Bound states of a waveguide junction with three leads

· · · · · A ·
↑ · B C D E F
G H I J K · ↓
L M N O P · ·
Q · R · ↓ · ·
S · · · · · ·

A to S are unit squares. Each arrow continues its row or column to infinity. With hard walls, bound the eigenvalues λₙ of −∇² below the continuum.

Bounds are rounded outwards (lower ones down, upper ones up). Gaps and binding energies come from the printed numbers.

The leads are 1 wide, so the continuum's edge is π² = 9.869604. Cutting off the leads and separating these pieces, with Neumann conditions on all sides that aren't entirely wall, can only lower any level that lies below the edge:

piece | size | hard on | levels/π²
A | 1×1 | left, right, top | too high: 1 + (1/2)² = 5/4
BCDEF | 5×1 | left, right | (1/5)² + 0 = 1/25; (2/5)² + 0 = 4/25; (3/5)² + 0 = 9/25; (4/5)² + 0 = 16/25; too high: 1 + 0 = 1
GHIJKLMNOP | 5×2 | left, right | (1/5)² + 0 = 1/25; (2/5)² + 0 = 4/25; (1/5)² + (1/2)² = 29/100; (3/5)² + 0 = 9/25; (2/5)² + (1/2)² = 41/100; (3/5)² + (1/2)² = 61/100; (4/5)² + 0 = 16/25; (4/5)² + (1/2)² = 89/100; too high: 1 + 0 = 1
QS | 1×2 | left, right, bottom | too high: 1 + (1/4)² = 17/16
R | 1×1 | left, right, bottom | too high: 1 + (1/2)² = 5/4

With twelve values below 1, at most twelve levels lie there. Hard walls around BCDIJKNOP (3×3, with 2/9, 5/9, 5/9 and 8/9) and GHLM (2×2, with 1/2) prove at least five.

Cut each lead off. A hard wall at the cut raises the levels. A Robin wall with the coefficient κ = √(t − ε), where t is that lead's threshold, can only lower any level that lies below the energy ε. With ε at the edge, finite elements (Lehmann–Goerisch from below, Ritz from above) bracket the count:

lead kept, in widths | Robin levels ≥ | hard levels ≤ | count | time
0 | 1.793, 3.176, 4.701, 4.975, 6.602, 7.389, 7.870, 8.748, 9.356, 9.863, 10.83 | 1.830, 3.314, 4.934, 5.327, 6.877, 8.257, 8.406, 9.882 | 7 to 10 | 1.0 s
1/2 | 1.813, 3.252, 4.823, 5.155, 6.737, 7.807, 8.086, 9.006, 9.492, 9.906 | 1.815, 3.261, 4.845, 5.190, 6.778, 7.991, 8.215, 9.387, 9.925 | 8 to 9 | 1.0 s
3/2 | 1.813, 3.256, 4.834, 5.172, 6.756, 7.891, 8.144, 9.119, 9.565, 9.895 | 1.815, 3.257, 4.835, 5.173, 6.759, 7.904, 8.154, 9.184, 9.688, 10.14 | 9 | 1.2 s

Putting ε at each level gives the lower bounds below, and trial tails that decay at the rate κ give the upper ones. Binding is the edge minus the upper bound.

n | κ | lower | upper | binding/edge | gap/binding
1 | 2.837 | 1.81399 | 1.81401 | 81.6% | 0.00025%
2 | 2.571 | 3.25630 | 3.25633 | 67.0% | 0.00045%
3 | 2.243 | 4.83412 | 4.83426 | 51.0% | 0.0028%
4 | 2.167 | 5.17266 | 5.17270 | 47.6% | 0.00085%
5 | 1.763 | 6.75733 | 6.75747 | 31.5% | 0.0045%
6 | 1.404 | 7.89718 | 7.89743 | 20.0% | 0.013%
7 | 1.311 | 8.14877 | 8.14893 | 17.4% | 0.0093%
8 | 0.8485 | 9.14926 | 9.14942 | 7.30% | 0.022%
9 | 0.5073 | 9.61191 | 9.61215 | 2.61% | 0.093%

So exactly nine levels lie below the edge. The maps give the trial probabilities in percent (uncertified), with the sign of ψ, or ± where both signs matter.

n = 1, with under 1% in the leads:
 ·  ·  ·  ·  · <1  ·
 ·  ·  4  8  3 <1 <1
<1  4 20 27  7  ·  ·
<1  3 11 10  3  ·  ·
<1  · <1  ·  ·  ·  ·
<1  ·  ·  ·  ·  ·  ·

n = 2, with under 1% in the leads:
  ·   ·   ·   ·   ·  <1   ·
  ·   ·  <1  −5  −4  <1  <1
 +7 +19  +7  −9  −8   ·   ·
 +7 +20  +9  −2  −3   ·   ·
 <1   ·  <1   ·   ·   ·   ·
 <1   ·   ·   ·   ·   ·   ·

n = 3, with under 1% in the leads (rounding makes the sum 99%):
  ·   ·   ·   ·   ·  <1   ·
  ·   ·  <1  +4  +9  +1  <1
+13  +8 −11  ±5 +10   ·   ·
+13  +8 −12  −4  +1   ·   ·
 <1   ·  <1   ·   ·   ·   ·
 <1   ·   ·   ·   ·   ·   ·

n = 4, with 1% in the leads:
  ·   ·   ·   ·   ·  <1   ·
  ·   · −13 −17  −2  <1  <1
 <1  <1 −10 ±10  +7   ·   ·
 <1  <1  +3 +20 +17   ·   ·
 <1   ·  <1   ·   ·   ·   ·
 <1   ·   ·   ·   ·   ·   ·

n = 5, with 1% in the leads:
  ·   ·   ·   ·   ·  +2   ·
  ·   ·  −5  ±4 +22 +12  +2
 −5  ±2  ±5  ±6  +6   ·   ·
 −4  ±4 +14  −3  −2   ·   ·
 <1   ·  +1   ·   ·   ·   ·
 <1   ·   ·   ·   ·   ·   ·

n = 6, with 5% in the leads:
  ·   ·   ·   ·   ·  +8   ·
  ·   ·  +1  −2  ±3 +41 +19
 +3  ±1  ±2  ±3  −3   ·   ·
 +1  −3  ±3  +2  <1   ·   ·
 <1   ·  <1   ·   ·   ·   ·
 <1   ·   ·   ·   ·   ·   ·

n = 7, with 3% in the leads:
  ·   ·   ·   ·   ·  <1   ·
  ·   ·  +3  −1  −1  +1  <1
 −3 +12 ±13  −5  +5   ·   ·
 −9  ±3 −12  ±8 +17   ·   ·
 −2   ·  −2   ·   ·   ·   ·
 <1   ·   ·   ·   ·   ·   ·

n = 8, with 14% in the leads:
  ·   ·   ·   ·   ·  <1   ·
  ·   ·  −4  −5  +1  <1  −1
+18  +8  ±3  ±2  ±1   ·   ·
−15 −10  ±3  ±1  −5   ·   ·
 −7   ·  −1   ·   ·   ·   ·
 −1   ·   ·   ·   ·   ·   ·

n = 9, with 24% in the leads:
  ·   ·   ·   ·   ·  <1   ·
  ·   ·  +5  +9  +1  <1  <1
+10  ±2  −3  −9  −3   ·   ·
 −3  ±2 +10  ±3 +10   ·   ·
 −2   ·  +4   ·   ·   ·   ·
 <1   ·   ·   ·   ·   ·   ·